Ground-state bootstrap of two capacitively coupled Josephson junctions

Superconducting islands 1 and 2 and the ground, 0, are joined by the junctions 1–2 and 2–0. A junction of the default area, 1, has capacitance C and Josephson energy 3, in units of e²/2C. A further capacitance C joins each of 1–0 and 2–0. H = 4nᵀc⁻¹n + V, where c is the capacitance matrix in units of C, nⱼ = −i ∂/∂φⱼ counts Cooper pairs, with no cut-off, and
  V = −3 cos φ₂ − 3 cos(φ₁ − φ₂).
Bound the ground energy E₀ on both sides.

Bounds, including derived ones, are rounded outwards (lower ones down, upper ones up). Gaps and growth factors come from the printed numbers.

Here c = [2, −1; −1, 3], so the charging energy is 2.4n₁² + 1.6n₁n₂ + 1.6n₂². The ground state is invariant under (φ₁, φ₂) → (−φ₁, −φ₂). For an angle θ, write i[H, θ] = 2κm with [θ, m] = i, and V′ = i[m, V]. The stationarity of m sin tθ is the recursion 2κt⟨m cos tθ m⟩ = ⟨V′ sin tθ⟩ − ½κt³⟨cos tθ⟩. For instance, at t = 1:
  θ = φ₁ − φ₂: κ = 2.4, m = (2n₁ − n₂)/3, V′ = −sin φ₂ + 3 sin(φ₁ − φ₂)
    ⟨m cos θ m⟩ = (15 + 5⟨cos φ₁⟩ − 12⟨cos(φ₁ − φ₂)⟩ − 5⟨cos(φ₁ − 2φ₂)⟩ − 15⟨cos(2φ₁ − 2φ₂)⟩)/48
  θ = φ₂: κ = 1.6, m = 0.5n₁ + n₂, V′ = 3 sin φ₂ − 1.5 sin(φ₁ − φ₂)
    ⟨m cos θ m⟩ = (30 + 15⟨cos φ₁⟩ − 16⟨cos φ₂⟩ − 30⟨cos 2φ₂⟩ − 15⟨cos(φ₁ − 2φ₂)⟩)/64

For a real periodic F, H is the local energy ε = (H exp F)/exp F plus a positive form in the operators ∂ⱼ − ∂ⱼF. Take
  F = 0.7 cos φ₂ + 0.6 cos(φ₁ − φ₂)
  ∂₁F = −0.6 sin(φ₁ − φ₂)
  ∂₂F = −0.7 sin φ₂ + 0.6 sin(φ₁ − φ₂)
  ε = −0.824 − 0.336 cos φ₁ − 1.88 cos φ₂ − 1.56 cos(φ₁ − φ₂) + 0.392 cos 2φ₂ + 0.336 cos(φ₁ − 2φ₂) + 0.432 cos(2φ₁ − 2φ₂)
A sum of squares proves ε ≥ −3.61, so E₀ ≥ −3.61. With more harmonics,
  F = 0.14 cos φ₁ + cos φ₂ + 0.75 cos(φ₁ − φ₂) − 0.05 cos 2φ₂ − 0.02 cos(φ₁ − 2φ₂) − 0.04 cos(2φ₁ − 2φ₂)
  ε = −1.51532 − 0.27392 cos φ₁ − 1.36 cos φ₂ + 0.01712 cos 2φ₁ + 0.172 cos(φ₁ + φ₂) − 1.12 cos(φ₁ − φ₂) + 0.48224 cos 2φ₂ + 0.232 cos(2φ₁ − φ₂) − 0.0112 cos(φ₁ + 2φ₂) + 0.51712 cos(φ₁ − 2φ₂) − 0.16 cos 3φ₂ + 0.28876 cos(2φ₁ − 2φ₂) − 0.108 cos(φ₁ − 3φ₂) + 0.008 cos 4φ₂ − 0.01792 cos(3φ₁ − 2φ₂) − 0.112 cos(2φ₁ − 3φ₂) + 0.0048 cos(φ₁ − 4φ₂) − 0.144 cos(3φ₁ − 3φ₂) + 0.00752 cos(2φ₁ − 4φ₂) + 0.00512 cos(3φ₁ − 4φ₂) + 0.00768 cos(4φ₁ − 4φ₂)
Now ε ≥ −3.13, so E₀ ≥ −3.13.

At level L, an operator O combines products of up to L of V's exponentials, and of up to L − 1 with one nⱼ. Every state has ⟨O†O⟩ ≥ 0, and the ground state is stationary and has ⟨O†[H, O]⟩ ≥ 0 too. The least and greatest ⟨H⟩ that they allow bound E₀, by exactly checked semidefinite duals. The gap is from the lower bound to the best trial energy, relative to the energy gained from V, −E₀ ≈ 2.91.

L | operators | lower, from ⟨O†O⟩ alone | lower | upper | gap | seconds
1 | 7 | −3.31 | −3.21 | none | 0.10 | 0.04
2 | 23 | −2.952 | −2.9176 | −2.08 | 0.0030 | 0.1
3 | 51 | −2.9181 | −2.90902 | −2.74 | 4.8×10⁻⁵ | 0.7
4 | 91 | −2.9112 | −2.9088824 | −2.817 | 9.3×10⁻⁷ | 6

Trial states give E₀ ≤ −2.41 (a product state) and E₀ ≤ −2.9088797 (all |nⱼ| ≤ 15). The bootstrap's upper bound can't pass about −2.873, the ground energy with n shifted by (0.5, 0), whose commutators are the same. With constraints left out at level 2:

restriction | lower | distance from the best trial energy grows by
no exponential multiplies an nⱼ | −2.993 | ×9.6
⟨O†[H, O]⟩ ≥ 0 only at level 1, stationarity kept | −2.950 | ×4.7
no product of two exponentials | −2.971 | ×7.1
no new operator uses φ₁ − φ₂ | −3.08 | ×20
no new operator uses φ₂ | −3.04 | ×15

The constraints bound other means too. The last two columns are uncertified.

mean of | certified at level 2, with ⟨H⟩ ≤ the trial energy | an optimum of ⟨O†O⟩ ≥ 0 at level 1 | product state
cos(φ₁ − φ₂) | [0.660, 0.694] | 0.70 | 0.49
cos φ₂ | [0.733, 0.752] | 0.75 | 0.79
n₁² | [0.300, 0.349] | 0.24 | 0.23
n₁n₂ | [−0.268, −0.232] | −0.18 | 0 within 10⁻⁴
n₂² | [0.592, 0.636] | 0.46 | 0.54

O = −sin φ₂ − 0.5 sin(φ₁ − φ₂) has zero mean, ⟨O[H, O]⟩ ≤ 1.028 and ⟨O²⟩ ≥ 0.363, so E₁ − E₀ ≤ 2.832 (diagonalization gives 2.295). Second-order perturbation theory gives −4.69, which is provably too low. The harmonic approximation min V + ½Σω, with min V ≈ −6 and ω ≈ 2.58, 4.17, gives −2.625, which is provably too high.